Is there a gap in a qubit chain with the move 001 ↔ 011 ↔ 101?

Each site of an infinite chain has the states |0⟩, |1⟩, and H = Σhᵢ, where hᵢ acts on 3 consecutive sites as P₁, the projector on
P₁: |001⟩ − 2|011⟩ + |101⟩
Bound Δ, the infimum of the positive spectrum over all finite defects and domain walls between zero-energy states.

All bounds are rounded outwards (lower ones down, upper ones up). The percentage width comes from the printed bounds, as does the percentage after “at least”, which is rounded down.

Up to period 3, the repeating patterns on which no term acts are 0 and 1.

Upper bounds. H maps a finite defect in such patterns only to other shapes and positions of it, and any positive level among these is at least Δ (z is the Bloch phase per step, tried at ±1). A search of hundreds of defects for low levels gave this example:
- …111 0111100 111… reaches more than 1000 shapes. Keeping 3, 10, 40, 200, 1000 of them, always adding the narrowest neighbour (widths up to 7, 7, 7, 9, 11), and minimizing ⟨H²⟩/⟨H⟩, which ignores zero modes, gives Δ ≤ 1.53, 0.133, 0.0984, 0.0848, 0.0772, the last at z = 1.

On 4 sites, h₁+h₂ splits the strings on which it acts into connected classes:
0001 0011 0101 0111 1001 1011 1101: [[1,−2,1,0,0,0,0], [−2,5,−2,−2,0,1,0], [1,−2,1,0,0,0,0], [0,−2,0,4,0,−2,0], [0,0,0,0,1,−2,1], [0,1,0,−2,−2,5,−2], [0,0,0,0,1,−2,1]]/6, characteristic polynomial x⁴(x − 1)(9x² − 18x + 7), eigenvalues 0 (×4), (3 − √2)/3, 1, (3 + √2)/3
0010 0110 1010: [[1,−2,1], [−2,4,−2], [1,−2,1]]/6, eigenvalues 0 (×2), 1

On 5 sites, h₁+h₂+h₃ has these classes:
the 15 strings connected to 00001: eigenvalues 0 (×7), 1/3, (6 − √10)/6, 2/3, 1 (×2), …
00010 00110 01010 01110 10010 10110 11010: [[1,−2,1,0,0,0,0], [−2,5,−2,−2,0,1,0], [1,−2,1,0,0,0,0], [0,−2,0,4,0,−2,0], [0,0,0,0,1,−2,1], [0,1,0,−2,−2,5,−2], [0,0,0,0,1,−2,1]]/6, characteristic polynomial x⁴(x − 1)(9x² − 18x + 7), eigenvalues 0 (×4), (3 − √2)/3, 1, (3 + √2)/3
00100 01100 10100: [[1,−2,1], [−2,4,−2], [1,−2,1]]/6, eigenvalues 0 (×2), 1

A short certificate, checked exactly, is M = 0.28{h₁,h₂} + 0.412{h₂,h₃} + 0.308{h₃,h₄} + 0.551{h₁,h₃} + 0.449{h₂,h₄} + {h₁,h₄} + 0.178h₁ + 0.293h₂ + 0.318h₃ + 0.17h₄ ≥ 0, with h² = h. The anticommutators have total weight 1 at each distance up to 3, as in H², and farther terms commute and have products ≥ 0. So the translates of M add up to at most H² − 0.041H, and Δ ≥ 0.041.

Lower bounds. Let εₘ be the least nonzero level of m consecutive terms with open ends. Terms more than 2 apart commute, so their products are ≥ 0, and ‖h‖ ≤ 1. Squaring the block and adding its translates, as Knabe did, then gives Δ ≥ (mεₘ − 2²)/(m − 2), which no length below makes positive. More flexibly, a semidefinite program makes Σᵢⱼhᵢhⱼ/(m − |i − j|) − γΣhᵢ/m + Y⊗1 − 1⊗Y ≥ 0 on the block, where Y acts on the excited states of m − 1 terms, within each class of strings that they connect. Over all translates Y cancels and only distant products are missing, so H² ≥ γH and Δ ≥ γ.
m | largest matrix | εₘ ≥ | in the class of | unknowns in Y | γ | seconds
3 | 15 | 1/3 | 00001 | 7 | fails (≈ −0.025) | 0.01
4 | 31 | 0.2372 | 000001 | 43 | 0.0571 | 0.02
5 | 63 | 0.1835 | 0000001 | 233 | 0.0571 | 0.06
6 | 127 | 0.1505 | 00000001 | 1179 | 0.0571 | 0.5
7 | 255 | 0.1289 | 000000001 | 5644 | 0.0571 | 27

What mattered at m = 6. Each version of that inequality is limited by a worst block state (uncertified), whose products at distance 0, 1, … add up to about the best γ, in units of its energy. With Y = 0 it has 5, 18, 27, 27, 18, 5% of its energy on successive terms, whereas Y forces equal shares.
version | products by distance | γ
Y = 0 | 1.000, −1.019, ≈0, ≈0, ≈0, ≈0 | none
no products beyond distance 2 | 1.0000, −0.9428, ≈0 | 0.0571
full | 1.0000, −0.9428, ≈0, ≈0, ≈0, ≈0 | 0.0571

So 0.0571 ≤ Δ ≤ 0.0772, a width of 26% of the upper bound. The level ε₇ exceeds Δ by at least 66%.